Delsarte–Yudin and Cohn–Woo three-point bounds for 16 axes on ℝP⁴ with the Yukawa repulsion exp(−1.5r)/r

N = 16 undirected axes in ℝ⁵ act as classical particles. Two at an angle θ have the distance r = sin θ. The energy E sums exp(−1.5r)/r over all 120 pairs, and E₀ is its minimum.

Bounds are rounded outwards (lower ones down, upper ones up). The percentages that pairs and triples leave or close come from the printed bounds.

Write exp(−1.5r)/r as f(t), with t = cos²θ. The zonal polynomials of ℝP⁴ are P₁ = (5t − 1)/4, P₂ = (21t² − 14t + 1)/8, P₃ = (429t³ − 495t² + 135t − 5)/64, P₄ = (2431t⁴ − 4004t³ + 2002t² − 308t + 7)/128, … By the addition theorem, each structure factor S_k = 1 + (1/8) Σ_pairs P_k(t) is a sum of squares. For h = Σ c_k P_k,
E = 128 c₀ − 8 h(1) + Σ_pairs (f − h) + 8 Σ_(k≥1) c_k S_k,
so E₀ ≥ 128 c₀ − 8 h(1) if h ≤ f and c₁, c₂, … ≥ 0.

Where should h touch f? The uniform moments are ⟨t^j⟩ = 1/5, 3/35, 1/21, … If S₁ to S_m vanished, a particle's 15 partners would have Σ t^j = 16⟨t^j⟩ − 1 = 11/5, 13/35, −5/21, … up to j = m. Rule m, the Gauss or Radau quadrature for these sums, puts w partners at each root t of a polynomial. As f's derivatives are nonnegative, its Hermite interpolant there is an h ≤ f. Each has c_k ≥ 0, and proves E₀ ≥ 8 Σ w f. The last column is the rule's own 1 + Σ w P_(m+1)(t), which no real configuration can make negative. All entries are calculated from the unrounded t and w.
m | polynomial | t (w) | f(t) | lower bound | S_(m+1)
1 | 75t − 11 | 0.147 (15) | 0.2708 | 32.497 | −0.13
2 | t(77t − 13) | 0 (1.97), 0.169 (13.03) | 0.2231, 0.2794 | 32.6428 | 2.0
At m = 3, 21t² + 126t − 19 has a root outside (0, 1). Rule 2 has S₄ = 0.58, S₅ = 0.83, S₆ = 1.5, S₇ = 0.57, S₈ = 1.2, and nothing negative up to k = 14, so by duality those degrees add nothing.

For an explicit h of degree 2, round the nodes to 0, 0.15, 0.15 (doubled where h is tangent). Calculated unrounded and shown to 6 decimals, f's divided differences are
order 0: 0.22313, 0.272076, 0.272076
order 1: 0.326309, 0.381376
order 2: 0.367118
h = 0.22313 + 0.326309t + 0.367118t(t − 0.15)
= 0.22313 + 0.271241t + 0.367118t²
= 0.308846 + 0.412789 P₁ + 0.139854 P₂.
Here f − h = t(t − 0.15)² f⁽³⁾(ξ)/6 ≥ 0, h(1) = 0.861489 and E₀ ≥ 32.640.

Could real particles follow rule 2? Call its shells A, B. The polynomials ℓ_a = Σ ℓ_ak P_k that are 1 on shell a and 0 on the others are −0.1846 − 4.7385 P₁, 1.1846 + 4.7385 P₁. Sums of their products would be uniform averages, so a pair in shell c, at t, would carry 16 Σ ℓ_ak ℓ_bk P_k(t)/n_k − ℓ_a(1)δ_bc − ℓ_b(1)δ_ac triangles with the other sides a and b, where n_k = 1, 14 counts harmonics. The table uses the unrounded t and ℓ.
ab on c | Gram determinant (best signs) | count
AA on A | 1 | 3.976
AB on A | 0.831 | −3.007
BB on A | 0.662 | 16.038
AA on B | 0.831 | −0.454
AB on B | 0.662 | 2.424
BB on B | 0.632 | 9.607
The count is negative for AB on A and AA on B.

For three distinct particles x, y, z let u = x·y, v = x·z, p = y·z − uv and q = (1 − u²)(1 − v²). The zonal polynomials of the azimuths about x become Q₀ = 1, Q₁ = p, Q₂ = (4p² − q)/3, Q₃ = 2p³ − pq, Q₄ = (16p⁴ − 12p²q + q²)/5, Q₅ = (16p⁵ − 16p³q + 3pq²)/3, … Averaged over triples, for i, j of the parity of k, M_k[i, j] = 14⟨u^i v^j Q_k⟩ + ⟨u^(i+j) (1 − u²)^k⟩ is positive semidefinite, by the same addition theorem, and the Gram determinant requires q ≥ p². A semidefinite program adds this up to total degree D, and interval arithmetic verifies its bound (D = 24 lost precision and is left out).
D | moments | nearest shells t (w) with w > 0.06, uncertified | lower bound | seconds
8 | 14 | 0 (1.4), 0.11 (3.8), 0.18 (9.9) | 32.6502 | 0.1
12 | 33 | 0.05 (3.4), 0.15 (5.4), 0.2 (6.1) | 32.65894 | 0.2
16 | 63 | 1×10⁻⁵ (0.8), 0.1 (6.6), 0.2 (7.6) | 32.65993 | 2.8
20 | 107 | 0.004 (0.8), 0.1 (6.6), 0.2 (7.6) | 32.66006 | 3.9

The best of 1000 numerical descents has, numerically, 2 kinds of site (10 + 6). Its pairs lie at t = 1/25 (×15), 1/9 (×45), 1/5 (×60), where f = 0.2347, 0.2579, 0.2923. Its verified energy gives 32.66006 ≤ E₀ ≤ 32.66132. Random positions average 41.098, so the correlation energy (the amount that the upper bound saves) is 8.437. Pairs alone leave 0.22% of the correlation energy. Triples close 40.0% of that at D = 8, 87.1% at D = 12, 92.5% at D = 16 and 93.2% at D = 20, leaving 0.015%.

At D = 12 the gain over pairs (uncertified) falls to 9% without M₁, 19% without M₂ and under 1% without M₃. It stays above 95% without any one of q ≥ p², M₀, M₄ and M₅. These tests don't cover the other constraints. At D = 20, S₁ to S₄ are 0, 0.0026, 2.0, 0.48 in the relaxed optimum (where 0 means under 10⁻⁴) and 0, 0.0027, 2.0, 0.47 in the trial. On the trial, the certificate's slack comes from penalized triangles (90%), M₃ (9%) and smaller terms (1%). No pair's slack can exceed the gap, so interval bounds on it show that a ground state has every r ≥ 0.62.